Diamagnetism and the Landau bound combined

(a) A particle in the plane has H = Π² + V, where Π = p − A and ħ = 2m = 1. The field curl A is B = 2r² + 2, and V = r²/2. Enclose its lowest energy E₀ over all angular momenta.
(b) As in (a), with V = r².

Bounds are rounded outwards (lower ones down, upper ones up). Gaps and percentages come from the rounded numbers as printed.

(a) As [Π₁, Π₂] = iB, Π² − B is a square. By the diamagnetic inequality also Π² ≥ div W − W² for any radial field W, with div W = W′ + W/r. Mixing them in shares θ and 1 − θ gives H ≥ U = V + θB + (1 − θ)(div W − W²).

θ = 1 has U = 5r²/2 + 2, and so E₀ ≥ 2.

θ = 0 with W = 2r/3 has
  U = r²/2 + (4/3 − 4r²/9) = r²/18 + 4/3
  U − 4/3 = r²/18 ≥ 0
so E₀ ≥ 4/3 > 1.33.

θ = 3/4 with W = 11r/4 has
  U = r²/2 + (3/4)(2r² + 2) + (1/4)(11/2 − 121r²/16) = 7r²/64 + 23/8
  U − 23/8 = 7r²/64 ≥ 0
so E₀ ≥ 23/8 > 2.87.

Upper bound. Take A azimuthal, of size r³/2 + r. Radial states see the potential r⁶/4 + r⁴ + 3r²/2. The state ψ = e^(−ar²/2) has ⟨rⁿ⁺²⟩/⟨rⁿ⟩ = (n + 2)/(2a), and kinetic energy a. So ⟨H⟩ = a + 3/(2a³) + 2/a² + 3/(2a), which has a minimum near a = 2.10, and a = 2 gives E₀ ≤ 2 + 3/16 + 1/2 + 3/4 = 55/16 < 3.44.

So 2.87 ≤ E₀ ≤ 3.44, a gap of 18% of ⟨Π²⟩ (3.15). Numerically (uncertified) E₀ ≈ 3.394. On the same scale the lower bounds 2.00, 1.33 and 2.87 miss it by 44%, 66% and 17%, and the upper by 1.5%.

(b) θ = 1 has U = 3r² + 2, and so E₀ ≥ 2.

θ = 0 with W = r has
  U = r² + (2 − r²) = 2
so E₀ ≥ 2.

θ = 2/3 with W = 13r/5 has
  U = r² + (2/3)(2r² + 2) + (1/3)(26/5 − 169r²/25) = 2r²/25 + 46/15
  U − 46/15 = 2r²/25 ≥ 0
so E₀ ≥ 46/15 > 3.06.

Upper bound. Take A azimuthal, of size r³/2 + r. Radial states see the potential r⁶/4 + r⁴ + 2r². The state ψ = e^(−ar²/2) has ⟨rⁿ⁺²⟩/⟨rⁿ⟩ = (n + 2)/(2a), and kinetic energy a. So ⟨H⟩ = a + 3/(2a³) + 2/a² + 2/a, which has a minimum near a = 2.18, and a = 7/3 gives E₀ ≤ 7/3 + 81/686 + 18/49 + 6/7 = 7565/2058 < 3.68.

So 3.06 ≤ E₀ ≤ 3.68, a gap of 20% of ⟨Π²⟩ (3.16). Numerically (uncertified) E₀ ≈ 3.634. On the same scale the lower bounds 2.00, 2.00 and 3.06 miss it by 52%, 52% and 18%, and the upper by 1.5%.